Two-electron density-matrix bounds for triplet MgN⁺ at 4.2 Å, (4e, 7o)

The bond is stretched from 2.10 to 4.2 Å. H is the Coulomb Hamiltonian of 4 electrons in the 7 natural orbitals of a ³A₂ CASSCF/cc-pVDZ solution, with 7 inner orbitals (5 a₁, 1 b₁, 1 b₂) kept full. This finite model is defined by its integrals in double precision, and its lower bounds say nothing about the continuum.

Orbitals (C2v labels; main atomic weights; outer means beyond the valence shells):
1 (a₁): σ; Mg 3s 51%, N 2p 48%
2 (b₁), 3 (b₂): N 2pπ
4 (a₁): σ*; N 2p 52%, Mg 3s 47%
5 (a₁): outer N pσ
6 (b₁), 7 (b₂): outer N pπ

The determinant Φ with occupations |2110000⟩ and unpaired spins up lies at −253.5492 hartree. E is H's lowest triplet eigenvalue, in millihartree (mEh) from there, and −E will be called the correlation energy. How closely does each positivity condition bound E, and what does it forbid?

Energy bounds are rounded outwards (lower ones down, upper ones up). The gaps and percentages that follow come from the printed numbers, and are rounded down where marked ≥.

⟨H⟩ is linear in the one- and two-electron density matrices (the moments), so its minimum under conditions that every state obeys is a lower bound, here certified in interval arithmetic. The minimizing moments are called the optimum. With annihilators a, occupations n = a†a and their total N, ⟨B†B⟩ ≥ 0 for any linear combination B of monomials aa (D), a†a† (Q) or a†a (G). For aaa (T1) or a†aa (T2), the three-electron terms cancel in ⟨B†B + BB†⟩ ≥ 0. With S_z = S = 1, the sum rules are ⟨X(N↑ − 3)⟩ = ⟨X(N↓ − 1)⟩ = ⟨XS₊⟩ = 0 for X = 1 or a†a. They fix 3 ↑↑, 3 ↑↓ and 0 ↓↓ electron pairs, and 6, 24 and 15 hole pairs. The 503 distinct moments fill blocks of these sizes.
operators | A₁ | A₂ | B₁ | B₂
D, Q, ΔS_z = 0 | 17 | 8 | 12 | 12
D, Q, ΔS_z = ±1 | 5 | 4 | 6 | 6
G, ΔS_z = 0 | 34 | 16 | 24 | 24
G, ΔS_z = ±1 | 17 | 8 | 12 | 12
T1, ΔS_z = ±1/2 | 39 | 36 | 36 | 36
T1, ΔS_z = ±3/2 | 7 | 12 | 8 | 8
T2, ΔS_z = ±1/2 | 138 | 108 | 122 | 122
T2, ΔS_z = ±3/2 | 39 | 36 | 36 | 36

H couples Φ by V = 56 mEh to a function with occupations |1111000⟩ that lies Δ = 72 above it, so those two alone reach about Δ/2 − √(V² + Δ²/4) = −31. Full CI (56 ³A₂ functions) gives a state Ψ with the leading weights |2110000⟩ 0.366, |1111000⟩ 0.329, |0112000⟩ 0.300, |1010110⟩ 0.00091, |1100101⟩ 0.00091, |0011110⟩ 0.00079 and occupations 1.064, 0.997, 0.997, 0.933, 0.003, 0.003, 0.003. With such a weight, Φ may lie well above the Hartree–Fock determinant, which would make relative gaps look smaller. Ψ proves E ≤ −216.1913 and is numerically exact, so a lower bound's gap to that is its own slack. Among cheaper upper bounds, CISD (31 functions) gives −210.2 and CISDT (51 functions) gives −215.05, with excitations counted by orbital occupations.

In the ladder, Pauli caps each spin orbital at one electron. An eigenvalue is the least value of a condition's mean square over B with coefficients of norm 1, and the last column has those below −10⁻⁵ of the next two conditions, at each optimum.
conditions | E ≥ | gap | gap over −E | seconds | eigenvalues
D | −679 | 462.8087 | 214% | 0.2 | Q −1.0, G −1.6
D+Pauli | −524 | 307.8087 | 142% | 0.2 | Q −0.58, G −0.71
DQ | −311.8 | 95.6087 | 44% | 0.2 | G −0.30, T1 −0.18
DG | −216.646 | 0.4547 | 0.21% | 0.4 | Q −0.00020, T1 −0.00093
DQG | −216.645 | 0.4537 | 0.21% | 0.5 | T1 −0.00078, T2 −0.0016
DQG+T1 | −216.505 | 0.3137 | 0.15% | 0.8 | T2 −0.0011
DQG+T2 | −216.1920 | 0.0007 | 0.00032% | 4.9 | –
DQG+T1+T2 | −216.1920 | 0.0007 | 0.00032% | 5.1 | –

The D+Pauli optimum violates Q, for example on orbitals 1 [σ] and 4 [σ*]. Take B₁ = a†₄↑a†₄↓ and B₂ = a†₁↑a†₁↓.
rounded mean of | Ψ | D+Pauli
B₁†B₁ = (1−n₄↑)(1−n₄↓) = 1 − n₄↑ − n₄↓ + n₄↑n₄↓ | 0.368 | 0.132
B₂†B₂ = (1−n₁↑)(1−n₁↓) = 1 − n₁↑ − n₁↓ + n₁↑n₁↓ | 0.303 | 0.101
B₁†B₂ = a₄↓a₄↑a†₁↑a†₁↓ = a†₁↑a†₁↓a₄↓a₄↑ | −0.332 | −0.463
In the last column the cross term's size exceeds the Cauchy–Schwarz limit √(0.132×0.101) = 0.115. For B = B₁ + B₂, ⟨B†B⟩ = 0.132 + 0.101 − 2×0.463 = −0.693, against 0.007 in Ψ. In all, Q closes 69% of the D+Pauli gap. Imposing this 2×2 block alone gains next to nothing. All of Q on these 2 orbitals gives E ≥ −315.2, or 98% of the gain from Q.

The DQ optimum violates G, for example on orbitals 1 [σ] and 4 [σ*]. Take B₁ = a†₁↑a₄↓ and B₂ = a†₄↑a₄↓.
rounded mean of | Ψ | DQ
B₁†B₁ = (1−n₁↑)n₄↓ = n₄↓ − n₁↑n₄↓ | 0.302 | 0.215
B₂†B₂ = (1−n₄↑)n₄↓ = n₄↓ − n₄↑n₄↓ | 0.075 | 0.006
B₁†B₂ = −n₄↓a†₄↑a₁↑ | −0.149 | −0.169
In the last column the cross term's size exceeds the Cauchy–Schwarz limit √(0.215×0.006) = 0.036. For B = B₁ + B₂, ⟨B†B⟩ = 0.215 + 0.006 − 2×0.169 = −0.117, against 0.079 in Ψ. In all, G closes 99.5% of the DQ gap. Imposing this 2×2 block alone gains next to nothing. All of G on these 2 orbitals gains next to nothing.

Q adds next to nothing to DG.

The DQG optimum violates T1, for example on orbitals 2, 3 [N 2pπ] and 6, 7 [outer N pπ]. Take B₁ = a₇↑a₆↑a₃↓ and B₂ = a₃↓a₃↑a₂↑ (braces are anticommutators).
rounded mean of | Ψ | DQG
{B₁†, B₁} = n₃↓n₆↑n₇↑ + (1−n₃↓)(1−n₆↑)(1−n₇↑) = 1 − n₃↓ − n₆↑ − n₇↑ + n₃↓n₆↑ + n₃↓n₇↑ + n₆↑n₇↑ | 0.9131 | 0.9131
{B₂†, B₂} = n₂↑n₃↑n₃↓ + (1−n₂↑)(1−n₃↑)(1−n₃↓) | 0.0018 | 0.0009
{B₁†, B₂} = [n₃↓ + (1−n₃↓)]a†₆↑a†₇↑a₃↑a₂↑ = a†₆↑a†₇↑a₃↑a₂↑ | 0.0337 | 0.0361
In the last column the cross term's size exceeds the Cauchy–Schwarz limit √(0.9131×0.0009) = 0.0287. For B = B₁ − 19B₂, ⟨B†B + BB†⟩ = 0.9131 + 361×0.0009 − 38×0.0361 = −0.1338, against 0.2823 in Ψ. In all, T1 closes 31% of the DQG gap. Imposing this 2×2 block alone gains next to nothing. All of T1 on these 4 orbitals gives E ≥ −216.643, or 1.4% of the gain from T1.

The DQG optimum violates T2, for example on orbitals 1 [σ], 4 [σ*] and 5 [outer N pσ]. Take B₁ = a†₄↓a₅↑a₁↑ and B₂ = a†₄↓a₅↑a₄↑.
rounded mean of | Ψ | DQG
{B₁†, B₁} = n₁↑(1−n₄↓)n₅↑ + (1−n₁↑)n₄↓(1−n₅↑) = n₄↓ − n₁↑n₄↓ + n₁↑n₅↑ − n₄↓n₅↑ | 0.3013 | 0.3004
{B₂†, B₂} = n₄↑(1−n₄↓)n₅↑ + (1−n₄↑)n₄↓(1−n₅↑) | 0.0739 | 0.0731
{B₁†, B₂} = [(1−n₄↓)n₅↑ − n₄↓(1−n₅↑)]a†₁↑a₄↑ = −(n₄↓ − n₅↑)a†₁↑a₄↑ | −0.1491 | −0.1486
In the last column the cross term's size exceeds the Cauchy–Schwarz limit √(0.3004×0.0731) = 0.1482. For B = B₁ + 2B₂, ⟨B†B + BB†⟩ = 0.3004 + 4×0.0731 − 4×0.1486 = −0.0016, against 0.0005 in Ψ. In all, T2 closes 99.8% of the DQG gap. Imposing this 2×2 block alone gains next to nothing. All of T2 on these 3 orbitals gives E ≥ −216.621, or 5.3% of the gain from T2.

The DQG+T1 optimum violates T2, for example on orbitals 1 [σ], 2 [N 2pπ], 5 [outer N pσ] and 6 [outer N pπ]. Take B₁ = a†₁↓a₆↑a₁↑, B₂ = a†₂↓a₆↑a₂↑ and B₃ = a†₁↓a₅↑a₂↑.
rounded mean of | Ψ | DQG+T1
{B₁†, B₁} = n₁↑(1−n₁↓)n₆↑ + (1−n₁↑)n₁↓(1−n₆↑) = n₁↓ − n₁↑n₁↓ + n₁↑n₆↑ − n₁↓n₆↑ | 0.09223 | 0.09169
{B₂†, B₂} = n₂↑(1−n₂↓)n₆↑ + (1−n₂↑)n₂↓(1−n₆↑) | 0.08223 | 0.08223
{B₃†, B₃} = (1−n₁↓)n₂↑n₅↑ + n₁↓(1−n₂↑)(1−n₅↑) | 0.00149 | 0.00167
{B₁†, B₂} = [n₆↑ + (1−n₆↑)]a†₁↑a†₂↓a₂↑a₁↓ = a†₁↑a†₂↓a₂↑a₁↓ | −0.08672 | −0.08664
{B₁†, B₃} = [(1−n₁↓) + n₁↓]a†₁↑a†₆↑a₅↑a₂↑ = a†₁↑a†₆↑a₅↑a₂↑ | 0.00099 | 0.00107
{B₂†, B₃} = −[n₂↑ + (1−n₂↑)]a†₁↓a†₆↑a₅↑a₂↓ = −a†₁↓a†₆↑a₅↑a₂↓ | −0.00011 | 0.00001
For B = 11B₁ + 12B₂ − 7B₃, the last column gives ⟨B†B + BB†⟩ = 121×0.09169 + 144×0.08223 + 49×0.00167 − 264×0.08664 − 154×0.00107 − 168×0.00001 = −0.02198, against 0.04590 in Ψ. In all, T2 closes 99.8% of the DQG+T1 gap. Imposing this 3×3 block alone gains next to nothing. All of T2 on these 4 orbitals gives E ≥ −216.502, or 1.0% of the gain from T2.

The optima's moments, here and above, are uncertified. In this selection, n with no arrow counts both spins, and S is an orbital's spin.
rounded mean of | Ψ | DQG+T1+T2 | DQG+T1 | DQG | DQ
n₁ | 1.064 | 1.064 | 1.064 | 1.065 | 1.074
n₂, n₃ | 0.997 | 0.997 | 0.997 | 0.996 | 0.895
n₄ | 0.933 | 0.933 | 0.932 | 0.932 | 1.015
n₅ | 0.003 | 0.003 | 0.003 | 0.004 | 0.046
n₆, n₇ | 0.003 | 0.003 | 0.003 | 0.003 | 0.038
a†₄↑a†₄↓a₁↓a₁↑ | −0.332 | −0.332 | −0.332 | −0.332 | −0.189
S₂·S₃ | 0.249 | 0.249 | 0.248 | 0.248 | 0.150
S₁·S₂ | −0.091 | −0.091 | −0.091 | −0.091 | −0.067

So −216.1920 ≤ E ≤ −216.1913. CISD provably holds at least 210.2/216.645 ≥ 97.0% of the correlation energy by DQG, and 210.2/216.1920 ≥ 97.2% by DQG+T1+T2.